⁷⁷Sr in the p3/2–f5/2–p1/2 shell model with a Gaussian force, spin 5/2

⁷⁷Sr is modelled as ten protons and eleven neutrons outside an inert ⁵⁶Ni core, in the finite basis of the orbits 1p3/2, 0f5/2 and 1p1/2 at ε = 0, 0.8 and 1.1 MeV. They interact only through the force v exp(−r₁₂²/b²), for oscillator orbitals of length b, with v = −36, −24, 0 and 0 MeV in triplet-even, singlet-even, triplet-odd and singlet-odd states. Bound E, the lowest of the 32 levels with spin I = 5/2.

Bounds are rounded outwards (lower ones down, upper ones up). Gaps come from the printed numbers.

Diagonal elements of the interaction V, in MeV:
p3/2–p3/2, J = 0…3: −1.47, −1.39, −0.47, −2.10
p3/2–f5/2, J = 1…4: −2.56, −1.34, −0.94, −1.25 (T = 0) and 0, −0.16, −0.10, −0.66 (T = 1)
p3/2–p1/2, J = 1, 2: −2.36, −2.10 (T = 0) and 0, −0.94 (T = 1)
f5/2–f5/2, J = 0…5: −1.19, −1.39, −0.48, −0.97, −0.20, −2.03
f5/2–p1/2, J = 2, 3: −0.85, −1.76 (T = 0) and −0.57, −0.08 (T = 1)
p1/2–p1/2, J = 0, 1: −0.74, −1.68
Between J = 0 pairs in p3/2, f5/2, p1/2, V ≈ [−1.47, −0.46, −1.04; −0.46, −1.19, −0.32; −1.04, −0.32, −0.74].

Average over all determinants of protons (p3/2)⁴ (f5/2)⁶, neutrons (p3/2)⁴ (f5/2)⁶ (p1/2)¹. Pair counts times means of the unrounded V, isospin 0 then 1, are 10·(−1.8890) + 18·(−0.6356) for p3/2–p3/2, 24·(−1.3429) + 72·(−0.3098) for p3/2–f5/2, 2·(−2.1993) + 6·(−0.5847) for p3/2–p1/2, 21·(−1.5857) + 45·(−0.3604) for f5/2–f5/2 and 3·(−1.3814) + 9·(−0.2842) for f5/2–p1/2. With Σε = 10.7, this centroid, taken without regard to spin, is −138.29.

H is the sum over 210 pairs of V + (ε₁ + ε₂)/20, whose lowest eigenvalues, with their (J, T), are at least −3.484 (1, 0), −3.224 (1, 0), −2.493 (2, 0), −2.449 (3, 0) and −2.416 (0, 1). So E ≥ 210·(−3.484) ≥ −731.64. By Sasaki's bound one pair state holds at most (21 − 1)/2 = 10 pairs, so filling the multiplets gives E ≥ 30·(−3.484) + 30·(−3.224) + 50·(−2.493) + 70·(−2.449) + 30·(−2.416) ≥ −569.80.

Minimizing ⟨H⟩ over two-body density matrices that obey necessary conditions gives a lower bound. Coupled to good angular momentum, the matrix has 63 entries, with ⟨I²⟩ = 35/4 (which fixes the spin only on average) and ⟨T²⟩ ≥ 3/4. D, Q and G require ⟨O†O⟩ ≥ 0 for O = aa, a†a† and a†a, and T1 and T2 require ⟨O†O + OO†⟩ ≥ 0 for a†a†a† and a†a†a, in blocks labelled by the rank and isospin of O. Where a row's optimum clearly violates a block not yet imposed, one is named.
conditions | blocks, largest size | E ≥ | gap | violated eigenvalue | time
D | 10, 5 | −467.63 | 3407% | G(1, 0): −29 | 40 ms
DQ | 20, 5 | −148.35 | 7.1% | G(3, 0): −0.017 | 60 ms
DG | 22, 8 | −150.74 | 33% | Q(2, 0): −0.13 | 0.1 s
DQG | 32, 8 | −148.21 | 5.6% | T2(3/2, 1/2): −0.026 | 0.1 s
+T1 | 45, 22 | −148.21 | 5.6% | T2(3/2, 1/2): −0.026 | 0.2 s
+T2 | 60, 66 | −148.11 | 4.6% | – | 2 s
From above, diagonalization (79 states, 90 ms) gives −147.68. So −148.11 ≤ E ≤ −147.68 MeV, with the lower bound from the +T2 row, whose own certificate isn't printed. Gaps to that upper bound are shares of 9.39 MeV, the trial state's gain below the centroid.

In the trial state, the DQG certificate's squares make up its gap of 0.53 MeV (Q 62%, G 38%). Of its 12 G blocks, this matters most. Listed, from unrounded values, are the lowest eigenvalue at the DQ optimum, the MeV lost if the block is dropped, its squares' value in the trial state, and the main transitions in its leading square.
block | eigenvalue | loss | value | transitions
(3, 0) | −0.02 | 0.067 | 0.17 | 53% f5/2→p3/2, 29% p3/2→p3/2, 13% f5/2→f5/2

The orbits' occupations (uncertified), and the number of pairs in the fullest J = 0 isotriplet:
optimum | p3/2 | f5/2 | p1/2 | pairs
DQ | 7.91 | 9.14 | 3.95 | 3.29
DQG | 7.95 | 9.11 | 3.94 | 3.21
+T1 | 7.95 | 9.11 | 3.94 | 3.21
+T2 | 7.96 | 9.08 | 3.96 | 3.11
diagonalization | 7.97 | 9.07 | 3.97 | 3.00

The lowest level of each of these spins, with the same H, has these two lower bounds and upper bound:
I | DQG | +T2 | E ≤
1/2 | −148.00 | −147.87 | −146.35
3/2 | −148.11 | −148.00 | −146.21
5/2 | −148.21 | −148.11 | −147.68
7/2 | −148.31 | −147.98 | −146.77
9/2 | −148.00 | −147.72 | −146.79
11/2 | −147.45 | −147.38 | −146.02
13/2 | −146.76 | −146.76 | −146.75
These figures can't order I = 1/2, 3/2, 7/2 or 9/2 against I = 5/2. Above the I = 5/2 level, I = 13/2 lies at 0.92 to 1.36 and I = 11/2 lies at 0.30 to 2.09 MeV.